Quantum Max Cut on a polyhedron of 10 triangles and 3 quadrilaterals

On 10 qubits, hᵢⱼ = (1 − SWAPᵢⱼ)/2 projects on a singlet. Bound the top eigenvalue λ of Σ hᵢⱼ over the 21 edges 1–2, 1–4, 1–8, 2–3, 2–6, 2–7, 3–4, 3–5, 3–6, 4–5, 4–10, 5–6, 5–9, 5–10, 6–7, 6–9, 7–8, 7–9, 8–9, 8–10, 9–10.

Bounds are rounded outwards (lower ones down, upper ones up). Percentages come from the printed bounds, and the share of λ that the matching achieves is rounded down.

Any state's score bounds λ from below. A maximum cut, {1,3,7,9,10} | {2,4,5,6,8}, misses 2–6, 4–5, 5–6, 7–9, 9–10, and scores 16/2 as a product state. Singlets on the matching 1–8, 2–7, 3–6, 4–10, 5–9 leave 1/4 on the other edges, and score 5 + 16/4 = 9.

From above, a star of d edges has Σh ≤ (d+1)/2, so the positive parts of 2⟨h⟩ − 1 form a fractional matching. Its dual, yᵢ + yⱼ ≥ 1 with y = 1/2 on every vertex, gives λ ≤ (21 + 5)/2 = 13.

Squares of Hermitian operators are nonnegative, and expand by h² = h and {hᵢⱼ, hᵢₖ} = (hᵢⱼ + hᵢₖ − hⱼₖ)/2. Images are under the 6 symmetries generated by (2 4)(5 6)(7 10) and (2 8)(3 10)(6 9).
  (2 − (h₁,₂ + h₁,₄ + h₁,₈))² = 4 − 2(h₁,₂ + h₁,₄ + h₁,₈) − 0.5(h₂,₄ + h₂,₈ + h₄,₈), weight 72
  (9 − 4(h₂,₃ + h₃,₄ + h₃,₅ + h₃,₆))² = 81 − 32(h₂,₃ + h₃,₄ + h₃,₅ + h₃,₆) − 8(h₂,₄ + h₂,₅ + h₂,₆ + h₄,₅ + h₄,₆ + h₅,₆), weight 3, 3 images
  (3 − 2(h₂,₃ + h₂,₆ + h₃,₆))² = 9 − 6(h₂,₃ + h₂,₆ + h₃,₆), weight 8, 6 images
  (3 − 2(h₅,₆ + h₅,₉ + h₆,₉))² = 9 − 6(h₅,₆ + h₅,₉ + h₆,₉), weight 20
The weighted sum is ≥ 0, with constant 72×4 + 3×3×81 + 6×8×9 + 20×9 = 1629. Dropping non-edges, each coefficient of −h should reach 144:
  1–2, 1–4, 1–8: 72×2 = 144
  2–3, 2–7, 3–4, 4–10, 7–8, 8–10: 3×32 + 8×6 = 144
  2–6, 4–5, 8–9: 2×3×8 + 2×8×6 = 144
  3–5, 3–6, 5–10, 6–7, 7–9, 9–10: 3×32 + 8×6 = 144
  5–6, 5–9, 6–9: 3×8 + 20×6 = 144
So λ ≤ 1629/144 = 11.3125.

Diagonalization certifies 10.47403 ≤ λ ≤ 10.47404. Measured from the lower end, the stars are 24% off and these squares 8.0%. At level k of a hierarchy, a semidefinite program finds the best sum of squares of degree-k polynomials in Paulis or swaps:
  Pauli level 1 (12 moments): λ ≤ 14.0593, 34% off
  swap level 1 (132 moments): λ ≤ 10.7392, 2.5% off
  Pauli level 2 (132 moments, 0.1 s): λ ≤ 10.6389, 1.6% off
  swap level 1 plus products of two edges (682 moments, 2 s): λ ≤ 10.47404, <0.001% off

Uncertified ⟨h⟩ at swap level 1 (in brackets, one of several top eigenstates, symmetrized), for one edge of each symmetry class: 0.65 (0.64) on 1–2, 0.61 (0.61) on 2–3, 0.29 (0.25) on 2–6, 0.47 (0.44) on 3–5, 0.49 (0.48) on 5–6.

Total spin 5 scores 0. For each lower total spin S, the top eigenvalue, and its bound from swap level 1 with ⟨hS²⟩ = S(S+1)⟨h⟩ imposed:
  S = 4, irrep [9,1], dimension 10 − 1 = 9: x/2 ≈ 3.281, where x² − 9x + 16 = 0; bound 3.529
  S = 3, irrep [8,2], dimension 45 − 10 = 35: 6.227; bound 6.478
  S = 2, irrep [7,3], dimension 120 − 45 = 75: 8.359; bound 8.646
  S = 1, irrep [6,4], dimension 210 − 120 = 90: 9.750; bound 10.072
  S = 0, irrep [5,5], dimension 252 − 210 = 42: 10.474; bound 10.739
Only S = 0 has a bound reaching λ.

By the printed squares alone, the matching achieves 9/11.3125 ≥ 79.5% of λ.